SU(2) fermions at fillings 1/2, 4/5 and 3/2 of the lowest Landau level, with dipolar repulsion

Fermions with two degenerate flavours on the infinite plane are confined to the lowest Landau level, with ν particles per flux quantum. Lengths are in magnetic lengths. Parallel dipoles stand side by side in a frozen Gaussian transverse state with oscillator length 0.2. The net contact term is tuned to zero, and the rest falls as 1/r³. The pair potential is v(r) = (4/√π) ∫₀^∞ s² exp(−s²r²) ds/(1 + 0.08s²)^(3/2). We bound ε, the least interaction energy per particle less the uniform mean field, over all flavour states, in this projected model.

Bounds are rounded outwards: lower ones and their terms down, and upper ones (the trial states' energies) up. Gaps and percentages come from the printed numbers.

The guiding centres Rⱼ have a structure factor s = ⟨|Σⱼ exp(ik·Rⱼ)|²⟩/N ≥ 0, averaged over angles and without the mean density's peak. Write x = k² and [f] = ∫s f exp(−x/2) dx. A particle has on average aₘ = 2ν − 2(−1)ᵐ + [Lₘ] ≥ 0 partners of relative angular momentum m, with Laguerre's Lₘ(x). Swapping a pair's flavours gives −(−1)ᵐ, so the SU(2) generators' structure factor, also nonnegative, has moments [Lₘ]′ = 3 − (3/2)aₘ for even m and −3 + (1/2)aₘ for odd m. Pairs of holes can't be negative in number either, so aₘ ≥ 12 − 12/ν for odd m and 4 − 4/ν for even m. With U = v̂/(4π), ε = ε₀ + [U]/2, where ε₀ = −½∫U exp(−x/2) dx = −1.496999, rounded down. Since s ≥ 0, any W ≤ U has [W] ≤ [U], and any Y ≥ 0 has [Y] ≥ 0. A certificate is a W whose moment the constraints bound from below. Interval arithmetic proves each inequality for all x > 0.

ν = 1/2.
W = 1.45L₀ + 0.07L₁ = 1.52 − 0.07x ≤ U

x | 0.5 | 1 | 2 | 4 | 7 | 10 | 15
U | 1.678 | 1.565 | 1.423 | 1.248 | 1.087 | 0.977 | 0.848
W | 1.485 | 1.450 | 1.380 | 1.240 | 1.030 | 0.820 | 0.470

So [W] = 2.76 − 3.04ν + 1.45a₀ + 0.07a₁, and ε ≥ −1.4970 + 0.6200 = −0.8770.

ν = 4/5.
W = 1.26L₀ + 0.032L₁ = 1.292 − 0.032x ≤ U

x | 0.5 | 1 | 2 | 4 | 7 | 10 | 15
U | 1.678 | 1.565 | 1.423 | 1.248 | 1.087 | 0.977 | 0.848
W | 1.276 | 1.260 | 1.228 | 1.164 | 1.068 | 0.972 | 0.812

So [W] = 2.456 − 2.584ν + 1.26a₀ + 0.032a₁, and ε ≥ −1.4970 + 0.1944 = −1.3026.

ν = 3/2. Use the first certificate again.

So [W] ≥ 0.41333 + 1.45(a₀ − 4/3) + 0.07(a₁ − 4), and ε ≥ −1.49700 + 0.20666 = −1.29034.

Upper bounds come from Hartree–Fock states with full flavours and one partly filled. Uniform occupation f of a flavour gives its particles fε₀. Each crystal starts as named and is iterated towards self-consistency, which changes its pattern where marked.

State | ν = 1/2 | ν = 4/5 | ν = 3/2
uniform occupation | −0.748 | −1.197 | −1.2474
stripes | −0.800 (period 3.8) | −1.210 (period 4.3) | −1.2649 (period 3.8)
triangular Wigner crystal | −0.807 | −1.214 (of holes) | −1.2671
triangular crystal of 2-particle bubbles | −0.793 | −1.213 (of holes, relaxed to a honeycomb) | −1.2625

Optimized lower bounds follow, first from the pair constraints up to a given m, and last with one group of them left out.

Constraints | ν = 1/2 | ν = 4/5 | ν = 3/2 | Time
s ≥ 0 alone | −1.497 | −1.497 | −1.4970 | –
m ≤ 1 | −0.873 | −1.302 | −1.2890 | 0.04 s
m ≤ 3 | −0.873 | −1.279 | −1.2890 | 0.06 s
m ≤ 5 | −0.873 | −1.277 | −1.2890 | 0.07 s
m ≤ 7 | −0.873 | −1.275 | −1.2890 | 0.09 s
m ≤ 11 | −0.873 | −1.274 | −1.2888 | 0.1 s
m ≤ 15 | −0.873 | −1.274 | −1.2888 | 0.2 s
m ≤ 19 | −0.873 | −1.274 | −1.2888 | 0.3 s
m ≤ 19 without aₘ ≥ 0 | −1.497 | −1.497 | −1.2888 | –
m ≤ 19 without the flavour channel | −0.873 | −1.281 | −1.2888 | –
m ≤ 19 without hole pairs | – | – | −1.4970 | –

With gaps relative to the best trial energy:
At ν = 1/2, −0.873 ≤ ε ≤ −0.807 (8.2%); at maximal polarization, the pair constraints of the one partly filled flavour give ε ≥ −0.866.
At ν = 4/5, −1.274 ≤ ε ≤ −1.214 (4.9%); at maximal polarization, the pair constraints of the one partly filled flavour give ε ≥ −1.216.
At ν = 3/2, −1.2888 ≤ ε ≤ −1.2671 (1.7%); at maximal polarization, the pair constraints of the one partly filled flavour give ε ≥ −1.2865.

The first amplitudes at the relaxations' optima are uncertified, and 0 means under 0.0005.

m | 0 | 1 | 2 | 3 | 4 | 5 | 6 | 7
pseudopotential Vₘ | 1.62 | 0.158 | 0.0520 | 0.0269 | 0.0170 | 0.0120 | 0.00900 | 0.00708
ν = 1/2: aₘ with pair constraints | 0 | 0 | 0.19 | 4.72 | 1.03 | 0 | 0 | 0
in the best trial state | 0 | 1.17 | 0 | 2.58 | 0 | 1.99 | 0 | 1.50
ν = 4/5: aₘ with pair constraints | 0 | 1.45 | 3.25 | 2.06 | 0.02 | 0.23 | 0 | 6.84
in the best trial state | 0 | 3.00 | 0 | 3.04 | 0 | 3.18 | 0 | 3.34
ν = 3/2: aₘ with pair constraints | 1.33 | 4.00 | 1.40 | 5.57 | 1.68 | 4.00 | 1.33 | 4.00